Weighted Anderson clusters for the spin-(3/2, ½) Heisenberg ladder with unequal legs

Each cell n ∈ ℤ has spins aₙ and bₙ of lengths 3/2 and ½ (ħ = 1), and

H = Σₙ [aₙ·aₙ₊₁ − 2 bₙ·bₙ₊₁ + 0.5 aₙ·bₙ].

Bound the ground-state energy per cell, e, by sharing each coupling among its copies in a finite cluster, equally and then optimally.

Gaps come from the printed, rounded bounds.

If the translates of K add up to H, then e is at least K's lowest level. All bounds are verified and rounded outwards. On the consecutive sites a₁, b₁, a₂, b₂ (written a₁…b₂), equal shares give

K = a₁·a₂ − 2 b₁·b₂ + (1/4) (a₁·b₁ + a₂·b₂).

For total spin 1, with a₁ + b₁ and a₁ + b₁ + a₂ of lengths (1, ½), (2, ½), (1, 3/2) or (2, 3/2), the matrix is [[−41/12, −5√15/24, −√5/12, −√15/6], [−5√15/24, −7/2, √3/6, 3/4], [−√5/12, √3/6, −47/24, −√3/6], [−√15/6, 3/4, −√3/6, −13/8]]. The sectors of K begin at −(23 + 2√10)/8 ≈ −3.666 for total spin 0 (2 multiplets), −4.2762 for 1 (4), −3.144 for 2 (4), −1.010 for 3 (3) and 2.125 for 4 (1). So e ≥ −4.277.

On a₁…a₃, equal shares give

K = (1/2) (a₁·a₂ + a₂·a₃) − 2 b₁·b₂ + (1/4) (a₁·b₁ + a₂·b₂).

The lowest sectors of K begin at −3.577 for total spin ½ (8 multiplets), −3.61601 for 3/2 (13), −3.487 for 5/2 (12) and −2.111 for 7/2 (8). So e ≥ −3.617.

The lowest multiplet has ⟨a₁·a₂⟩ = −2.89 and ⟨a₂·a₃⟩ = −3.03; ⟨a₁·b₁⟩ = −0.76 and ⟨a₂·b₂⟩ = −0.10. To first order, moving part of a positive coupling to a copy with a higher mean raises the level. Optimizing and rounding gives

K = 0.52 a₁·a₂ + 0.48 a₂·a₃ − 2 b₁·b₂ + 0.185 a₁·b₁ + 0.315 a₂·b₂.

The lowest sectors of K begin at −3.455 for total spin ½, −3.5742 for 3/2, −3.573 for 5/2 and −2.165 for 7/2. So e ≥ −3.575. This cluster's −3.574 in the table below uses the shares before rounding.

Matrix-product states of bond dimension χ give e ≤ −3.263 (χ = 2), −3.341 (χ = 4), −3.364 (χ = 8), −3.367 (χ = 16) and −3.369 (χ = 32 to 48). For 7 of the 12 clusters tried, picked by their results, the table has the lower bound with equal shares, that level's total spin, and the bound with optimized shares. A gap is the distance to −3.369 as a fraction of |e| ≈ 3.369.

cluster | spins | states | equal shares | total spin | gap | optimized | gap | time
a₁…b₂ | 4 | 64 | −4.277 | 1 | 27% | −4.277 | 27% | 0.01 s
a₁…a₃ | 5 | 256 | −3.617 | 3/2 | 7.4% | −3.574 | 6.1% | 0.02 s
a₁…b₃ | 6 | 512 | −3.727 | 0 | 11% | −3.564 | 5.8% | 0.02 s
a₁…a₄ | 7 | 2048 | −3.658 | 3/2 | 8.6% | −3.543 | 5.2% | 0.1 s
a₁…b₄ | 8 | 4096 | −3.601 | 2 | 6.9% | −3.535 | 4.9% | 0.2 s
b₁…b₅ | 9 | 8192 | −3.614 | 3/2 | 7.3% | −3.535 | 4.9% | 1 s
a₁…a₅ | 9 | 16384 | −3.524 | 3/2 | 4.6% | −3.455 | 2.6% | 2 s

So −3.455 ≤ e ≤ −3.369. The lower bound comes from the row a₁…a₅, whose shares are listed below. The cluster b₁…b₅, which cuts a₁·a₂, b₀·b₁, a₁·b₁ on the left and a₅·a₆, b₅·b₆ on the right, leaves an optimized gap of 0.166, which is 1.9 times the 0.086 of a₁…a₅, which cuts a₀·a₁, b₀·b₁ on the left and a₅·a₆, b₄·b₅, a₅·b₅ on the right. On a₁…a₄ optimizing gains 0.115. With the rest kept equal, reweighting aₙ·aₙ₊₁ alone recovers 37% of the unrounded gain; bₙ·bₙ₊₁ alone, 0.9%; aₙ·bₙ alone, 47% (separate gains need not add up).

On a₁…a₅, the rounded shares below, listed from left to right, prove e ≥ −3.455. At the optimum, some state of the lowest level gives all copies of a term one mean. The means are uncertified.

term | copies' means at equal shares | new shares | common mean at the optimum | trial state
aₙ·aₙ₊₁ | −3.06, −2.75, −2.65, −3.15 | 0.16, 0.34, 0.34, 0.16 | −2.877 | −2.808
bₙ·bₙ₊₁ | 0.22, 0.24, 0.21 | −0.29, −0.88, −0.83 | 0.230 | 0.234
aₙ·bₙ | −0.95, 0.30, −0.55, −0.14 | 0.04, 0.14, 0.21, 0.11 | −0.233 | −0.188

Periodic rings have the uncertified energies per cell −2.3714 for 3 cells (above [−3.455, −3.369]), −3.5306 for 4 (below) and −3.0626 for 5 (above).

With coupling J on aₙ·bₙ, the cluster a₁…a₃ has these rounded best shares. The upper bounds use χ ≤ 16.

J | equal-share bound | shares of aₙ·aₙ₊₁ | aₙ·bₙ | e ≥ | e ≤
0.25 | −3.536 | 0.5, 0.5 | 0.1, 0.15 | −3.517 | −3.336
0.75 | −3.750 | 0.55, 0.45 | 0.25, 0.5 | −3.686 | −3.434
1 | −3.931 | 0.6, 0.4 | 0.3, 0.7 | −3.860 | −3.556
1.5 | −4.398 | 0.55, 0.45 | 0.3, 1.2 | −4.334 | −4.026